Bounds from closed walks for the mass-imbalanced Hubbard model on the trimerized chain at n = 1

Spin-½ electrons move on an infinite one-dimensional lattice with sites A, B and C in each cell. Each cell's bonds, with the far end's cell offset in brackets, are of two types:
  α (in trimers): A–B, B–C, with t↑ = 1, t↓ = 0.5
  β (between trimers): C–A(1), with t↑ = 0.7, t↓ = 0.35
Each site has two bonds.

  H = Σ_bonds [−t↑ T↑_ij − t↓ T↓_ij] + Σ_sites U d_i,

with T↑_ij = c†_i↑ c_j↑ + h.c., T↓_ij = c†_i↓ c_j↓ + h.c., n_i = n_i↑ + n_i↓ and d_i = n_i↑ n_i↓. Here U = 4. There is n = 1 electron per site, with any magnetization, and e is the ground-state energy per site. What do closed walks prove about e and ⟨d⟩?

Bounds are rounded outwards (lower ones down, upper ones up), and quadrature weights so that they add up to 1. Gaps come from the printed bounds, as does the percentage after “at least”, which is rounded down.

The Langer–Mattis bound. The lattice is bipartite, so averaging over particle–hole conjugation makes every ⟨n_iσ⟩ = ½. Then b_iσ = (2n_i,−σ − 1)c_iσ has {b, b†} = 1 and ⟨{c, b†}⟩ = 0, so c and b obey Pauli's principle as two orbitals would. Since d = (c†b + b†c)/4 + n_σ/2, H is quadratic in them apart from U/4 per site, and a level ε of the spin-up hopping matrix gives the block [[ε, 2/3], [2/3, 0]] for spin up and 0.5 times that for spin down, with U shared in the ratio of the hoppings. Filling the negative levels gives
  e ≥ 1 − avg √(0.5625ε² + 1),
where avg is the mean over that matrix's spectrum. The Fermi sea of the mean hopping in a staggered magnetic field ±Δ has ⟨d_i⟩ = ¼ − m_i², m_i being its staggered shift of ⟨n_i↑⟩. With |U|m² ≥ 2Δm − Δ²/|U|,
  e ≤ 1 + Δ²/4 − avg √(0.5625ε² + Δ²).

At wave number k the levels solve ε³ − 2.49ε + 1.4 cos k = 0. Let w count the walks of j steps to each site, weighted by the product of their t. Then Σw², averaged over the start, is M_2j = avg ε^2j.
  From A (and likewise C), by j:
    1: 1 on B; 0.7 on C(−1). Σw² = 1.49.
    2: 1.49 on A; 1 on C; 0.7 on B(−1). Σw² = 3.7101.
    3: 2.49 on B; 1.743 on C(−1); 0.7 on A(−1), A(1). Σw² = 10.218149.
    4: 3.7101 on A; 2.98 on C; 2.443 on B(−1); 0.7 on B(1); 0.49 on C(−2). Σw² ≈ 29.344.
    5: 6.6901 on B; 5.04007 on C(−1); 2.786 on A(−1), A(1); 0.7 on C(1); 0.49 on B(−2). Σw² ≈ 86.413.
  From B, by j:
    1: 1 on A, C. Σw² = 2.
    2: 2 on B; 0.7 on C(−1), A(1). Σw² = 4.98.
    3: 2.49 on A, C; 0.7 on B(−1), B(1). Σw² = 13.3802.
    4: 4.98 on B; 2.443 on C(−1), A(1); 0.7 on A(−1), C(1). Σw² = 37.716898.
    5: 6.6901 on A, C; 3.143 on B(−1), B(1); 0.49 on C(−2), A(2). Σw² ≈ 109.75.
    6: 13.3802 on B; 7.82607 on C(−1), A(1); 3.486 on A(−1), C(1); 0.49 on B(−2), B(2). Σw² ≈ 326.31.
Carried on to j = 6, this gives M_2 = (2 × 1.49 + 2)/3 = 1.66, M_4 = (2 × 3.7101 + 4.98)/3 = 4.1334, M_6 = 11.272166, M_8 ≈ 32.135, M_10 ≈ 94.193 and M_12 ≈ 281.37. Numbers marked ≈ are rounded from exact fractions, which the later steps use.

In x = ε², the square root has negative even derivatives and positive odd ones. So Gauss's quadrature overestimates its mean, and Radau's, with an extra node at x = 0, underestimates it.
  One Gauss node, at M_2: e ≥ 1 − √(0.5625 × 1.66 + 1) ≥ −0.3906.
  One Radau node, at M_4/M_2 = 2.49 with weight M_2²/M_4 = 2/3, and Δ = 1.8: 1 + 0.81 − (1/3) × 1.8 − (2/3)√(0.5625 × 2.49 + 3.24) gives e ≤ −0.2261.
More nodes are zeros of the orthogonal polynomials P_(j+1) = εP_j − a_j P_(j−1), with a_j = 1.66, 0.83, 4900/6889, 326787/344450, 0.83, 203350/326787. An equation with ≈ has rounded coefficients, and the nodes solve the exact one. Each sum is of weight × square root, and its bound is certified from unrounded values.
  Gauss, to M_6: x² − 3.2013x + 1.1807 ≈ 0 at 0.42534 and 2.77594; 0.47475 × 1.11322 + 0.52525 × 1.60046 ≈ 1.36914, so e ≥ −0.3692.
  Radau, to M_8, Δ = 1.8: x² − 4.15x + 3.543 ≈ 0 at 1.20174 and 2.94826; 0.22225 × 1.80000 + 0.36244 × 1.97888 + 0.41531 × 2.21323 ≈ 2.03645, so e ≤ −0.2264.
  Gauss, to M_10: 10000x³ − 49800x² + 62001x − 9800 = 0 at 0.184348, 1.739390 and 3.056262; 0.333334 × 1.050569 + 0.333333 × 1.406559 + 0.333333 × 1.648984 ≈ 1.368704, so e ≥ −0.3688.
  Radau, to M_12, Δ = 1.8: x³ − 5.6023x² + 8.7825x − 3.1847 ≈ 0 at 0.51790, 1.98239 and 3.10198; 0.15386 × 1.80000 + 0.23691 × 1.87918 + 0.31487 × 2.08689 + 0.29436 × 2.23268 ≈ 2.03646, so e ≤ −0.2264.
Walks of 16, 24 or 32 steps give −0.3687 ≤ e ≤ −0.2264, in <0.1 s. By Radau's rule the lower formula is at most −0.3686.

Anderson's bound instead spreads one cell of H − μN over equivalent terms of an operator h on the sites A0 B0 C0 A1 B1 C1, numbered from 1, and takes its lowest level over all particle numbers. Sites are named by position, so B1 is site B of cell 1. The best weights, at μ = 2.08, round to
  h = −0.3(T↓_12 + T↓_56)/2 − 0.7(T↓_23 + T↓_45)/2 − 0.35 T↓_34 − 0.58(T↑_12 + T↑_56)/2 − 1.42(T↑_23 + T↑_45)/2 − 0.7 T↑_34 + 0.17(d_1 + d_6)/2 + 7.83(d_3 + d_4)/2 + 4(d_2 + d_5)/2 − 0.16(n_1 + n_6)/2 − 4(n_3 + n_4)/2 − 2.08(n_2 + n_5)/2.
With 0, 1, 2, … electrons the lowest levels are about 0.00, −2.97, −4.88, −6.06, −6.96, −7.07, −7.173, −7.150, −7.11, −6.29, −5.19, −3.36, −0.48. The proved minimum gives e ≥ [−7.1733 + 2.08 × 3]/3 = −0.3111.
Below, U varies, and the best bounds' gap is relative to |upper bound|.
U | Langer–Mattis | cluster | upper bound | gap
1 | −0.6686 | −0.6793 | −0.6154 | 8.6%
2 | −0.5351 | −0.5087 | −0.4131 | 23%
4 | −0.3687 | −0.3111 | −0.2264 | 37%
8 | −0.2162 | −0.1675 | −0.1158 | 45%
16 | −0.1143 | −0.0857 | −0.0581 | 48%
The cluster is better at U = 2, 4, 8 and 16. At large U the two formulas tend to −1.8675/|U| and −0.93375/|U|.

At U = 4, a matrix-product state of bond dimension 100 improves the upper bound to −0.2974, so at least 49% of the gap between the two 32-step bounds lies on the upper side. Thus −0.3111 ≤ e ≤ −0.2974. The lower bound comes from the cluster, as worked above. Since e is concave in U with slope ⟨d⟩, the chord to U = 8 gives ⟨d⟩ ≥ (−0.1675 + 0.2974)/4 ≥ 0.032, and that to U = 2 gives ⟨d⟩ ≤ (−0.2974 + 0.5087)/2 ≤ 0.106. Uncertified, the lower formula's slope is 0.061, and the best trial state has 0.060.